Two proposed lower bounds for masses 3, 1 and ∞ and charges −1, −3/2 and 5/4

In the 3D continuum (ħ = 1), three particles with masses 3, 1 and ∞ and charges −1, −3/2 and 5/4 have
H = p₁²/6 + p₂²/2 + 3/(2r₁₂) − 5/(4r₁₃) − 15/(8r₂₃).
E is the bottom of the spectrum, with particle 3 fixed.
Test these claims.
(a) 1/r₁₂ ≥ 1/(r₁₃ + r₂₃) ≥ (1/r₁₃ + 1/r₂₃)/4 lowers both attractions by 3/8, so E ≥ −3·(7/8)²/2 − (3/2)²/2.
(b) Particle 1 has at least −75/32, and screens particle 2's attraction from 15/8 to 3/8, so E ≥ −75/32 − 1·(3/8)²/2.

Final and intermediate bounds are rounded outwards (lower ones down, upper ones up) unless marked otherwise, with their coefficients rounded in the safe direction. The gap comes from the printed bounds.

1. A trial state. Any state's mean energy bounds E from above. Put r₁₂ = x + y, r₁₃ = x + z, r₂₃ = y + z, with volume r₁₂r₁₃r₂₃ dx dy dz. For the weight exp(−αx − βy − γz), let Π = αβγ. In units of 1/Π³, the overlap (the integral of 1) is 2(α + β + γ)(αβ + αγ + βγ) − 4Π, and the integral of 1/r₁₂ is 2α²β² + (α + β + γ)Π. By parts, ψ = e^(−F) has ⟨p²⟩ = ⟨∇²F⟩/2. Take ψ = exp(r₁₂/2 − 11r₁₃/2 − 3r₂₃/2).
ψ² has (α, β, γ) = (10, 2, 14), Π = 280 and overlap 2·26·188 − 4·280 = 8656. 1/r₁₂ gives 2·20² + 7280 = 8080, 1/r₁₃ gives 2·140² + 7280 = 46480 and 1/r₂₃ gives 2·28² + 7280 = 8848.
Then p₁² gives −(1/2)·8080 + (11/2)·46480 = 251600 and p₂² gives −(1/2)·8080 + (3/2)·8848 = 9232. The kinetic energy is (1/6)·251600 + (1/2)·9232 = 139648/3 and the net attraction is −(3/2)·8080 + (5/4)·46480 + (15/8)·8848 = 62570.
Multiplying the exponents by λ gives ⟨H⟩ ≤ 5.3777λ² − 7.2285λ. At λ ≈ 0.6721, E ≤ −7.2285²/(4·5.3777) ≤ −2.429.

2. A bound that holds. Without 3/(2r₁₂) the ground state is exp(−15r₁₃/4 − 15r₂₃/8), at −75/32 − 225/128 = −525/128, and the next level is 675/512 higher. The bare ground state has ⟨r₁₂⟩ = 3/(15/2) + 3/(15/4) − (3·(15/4)² + 7·(15/4)·(15/8) + 3·(15/8)²)/(2·(45/8)³) = 74/81, so by Cauchy–Schwarz 3/(2r₁₂) is at least (3/2)/(74/81) times its projector. That lifts this one state and leaves the next level where it is.
E ≥ −525/128 + min((3/2)/(74/81), 675/512) = −1425/512 ≥ −2.784.

3. The claims.
(a) comes to −2.274 (rounded down), and is false: the trial state lies at least 0.155 below it. The second inequality is reversed: at the radii 4/15 and 8/5 its sides are 0.536 and 1.09.
(b) comes to −2.415 (rounded down), and is false: the trial state lies at least 0.014 below it. By Newton's theorem 3/(2r₂₃) is the most that a spherical cloud can repel, so this is an upper bound.

Result: −2.784 ≤ E ≤ −2.429. The gap is 14.6% of the trial state's total binding, 2.429.